Is Seidl's plan optimal for four particles with a Gaussian repulsion?

On a continuous line, the unit cells from x = 0 to 12 have constant densities ρ = A 0.05, B 0.05, C 0.1, D 0.1, E 0.15, F 0.2, G 0.25, H 0.35, J 0.45, K 0.6, L 0.75, M 0.95. Pairs at distance d repel with w = exp(−d²/20.25). V is the least mean repulsion of any plan, a joint distribution of the 4 positions with density ρ.

Bounds on V are rounded outwards (lower ones down, upper ones up), and percentages come from the printed numbers. Numbers after “at least” are rounded down, and those after “within” up, as is the constant κ.

With ∫xρ = 35.05 and ∫x²ρ ≈ 336.633, the mean d² of a pair is at most (2/3)(336.633 − 1228.503/4) ≈ 19.67, which would need a fixed centre of mass. As w is falling and convex in d², V ≥ 2.271.

The running totals of ρ are 0.05, 0.1, 0.2, 0.3, 0.45, 0.65, 0.9, 1.25, 1.7, 2.3, 3.05, 4. Seidl's plan puts particles where they reach t, t + 1, t + 2 and t + 3, for t uniform in (0, 1), moving linearly through
t | positions | repulsion, at the unrounded positions
0 | 0, 7.29, 9.5, 10.93 | 2.294
0.05 | 1, 7.43, 9.58, 11 | 2.397
0.1 | 2, 7.57, 9.67, 11.05 | 2.553
0.2 | 3, 7.86, 9.83, 11.16 | 2.774
0.25 | 3.5, 8, 9.92, 11.21 | 2.908
0.3 | 4, 8.11, 10, 11.26 | 3.052
0.45 | 5, 8.44, 10.2, 11.42 | 3.384
0.65 | 6, 8.89, 10.47, 11.63 | 3.754
0.7 | 6.2, 9, 10.53, 11.68 | 3.829
0.9 | 7, 9.33, 10.8, 11.89 | 4.126
1 | 7.29, 9.5, 10.93, 12 | 4.220
Integrating over t gives V ≤ 3.39430. The plan would be optimal if w were convex in d, but w is concave below d ≈ 3.18. The tangent at d = 5.05 stays under w down to 0, and using it on that stretch makes w convex and gives V ≥ 3.05982. The two differ because neighbours come within 1.07.

A plan on cell centres becomes a continuous one, with the same distances, when all particles slide together across their cells. This one gives V ≤ 3.395:
probability | cells | d | repulsion, rounded
0.05 | AHLL | 7, 10, 10, 3, 3, 0 | 0.089 + 0.007 + 0.007 + 0.641 + 0.641 + 1.000 = 2.385
0.05 | BHLL | 6, 9, 9, 3, 3, 0 | 0.169 + 0.018 + 0.018 + 0.641 + 0.641 + 1.000 = 2.487
0.1 | CJLL | 6, 8, 8, 2, 2, 0 | 0.169 + 0.042 + 0.042 + 0.821 + 0.821 + 1.000 = 2.895
0.1 | DJLL | 5, 7, 7, 2, 2, 0 | 0.291 + 0.089 + 0.089 + 0.821 + 0.821 + 1.000 = 3.111
0.15 | EKKM | 5, 5, 7, 0, 2, 2 | 0.291 + 0.291 + 0.089 + 1.000 + 0.821 + 0.821 = 3.313
0.05 | FJLM | 3, 5, 6, 2, 3, 1 | 0.641 + 0.291 + 0.169 + 0.821 + 0.641 + 0.952 = 3.515
0.15 | FKKM | 4, 4, 6, 0, 2, 2 | 0.454 + 0.454 + 0.169 + 1.000 + 0.821 + 0.821 = 3.719
0.05 | GHMM | 1, 5, 5, 4, 4, 0 | 0.952 + 0.291 + 0.291 + 0.454 + 0.454 + 1.000 = 3.442
0.1 | GJLM | 2, 4, 5, 2, 3, 1 | 0.821 + 0.454 + 0.291 + 0.821 + 0.641 + 0.952 = 3.980
0.1 | GJMM | 2, 5, 5, 3, 3, 0 | 0.821 + 0.291 + 0.291 + 0.641 + 0.641 + 1.000 = 3.685
0.1 | HHMM | 0, 4, 4, 4, 4, 0 | 1.000 + 0.454 + 0.454 + 0.454 + 0.454 + 1.000 = 3.816

For a lower bound, take any plan and round each coordinate up or down at random, independently and without bias, to a mesh of spacing h. That adds a variance of h²/6 on average, so if w″ ≤ κ the repulsion rises by at most κh²/6 for each pair, or κh² in all. Here w″ peaks at d² = 30.375, and κ = 0.0441 suffices. Whatever the plan, each cell's weight goes equally to its ends, giving node occupations m. So for any potential u on the nodes, the rounded plan costs at least the mesh bound, Σmu + min(repulsion − Σu), minimized over all their configurations. For h = 1, with an optimal u rounded:
x = 0, 1, 2, 3, 4, 5, 6, 7, 8, 9, 10, 11, 12: m = 0.025, 0.05, 0.075, 0.1, 0.125, 0.175, 0.225, 0.3, 0.4, 0.525, 0.675, 0.85, 0.475; u = 0, 0.064, 0.179, 0.372, 0.62, 0.985, 1.415, 1.875, 2.193, 2.382, 2.399, 2.194, 1.803
Rounded down, Σmu is 7.6529 and the minimum is −4.3229, with particles at 7, 7, 11 and 11.

Finer meshes, with upper bounds from sliding plans across cells of side h (the best of which stands for V in gap/V), give
h | nodes | mesh bound | κh², rounded up | V ≥ | V ≤ | gap/V | time
1 | 13 | 3.330 | 0.045 | 3.285 | 3.395 | 3.3% | 0.02 s
1/2 | 25 | 3.3566 | 0.0111 | 3.3455 | 3.3724 | 0.80% | 0.03 s
1/4 | 49 | 3.3629 | 0.0028 | 3.3601 | 3.3669 | 0.20% | 0.2 s
1/8 | 97 | 3.36456 | 0.00069 | 3.36387 | 3.36556 | 0.050% | 3 s

In the finest mesh plan, particles can coincide, and the centre of mass has variance 0.41, against 0.65 in Seidl's. A particle's mean distance to its nearest neighbour, by its cell, is (uncertified)
cell | A | B | C | D | E | F | G | H | J | K | L | M
Seidl's plan | 6.86 | 6.00 | 5.21 | 4.49 | 3.78 | 3.17 | 2.62 | 2.12 | 1.73 | 1.42 | 1.18 | 1.21
mesh plan | 7.08 | 6.38 | 5.75 | 5.16 | 4.64 | 3.74 | 1.82 | 1.05 | 1.69 | 0.52 | 0.61 | 1.02

The best of these bounds are 3.36387 ≤ V ≤ 3.36556, so Seidl's plan is too high by at least 0.85%. Changing the range in w = exp(−d²/s), and taking the better of the mesh h = 1/8 and the bounds from Seidl's plan:
s | V ≥ | V ≤ | Seidl's plan | which is
2.25 | 0.8326 | 0.8391 | 0.8391 | within 0.79%, but not proved optimal
6.25 | 1.8744 | 1.8782 | 1.8855 | too high by at least 0.38%
49 | 4.4178 | 4.4189 | 4.4705 | too high by at least 1.1%
182.25 | 5.4371 | 5.4375 | 5.4717 | too high by at least 0.62%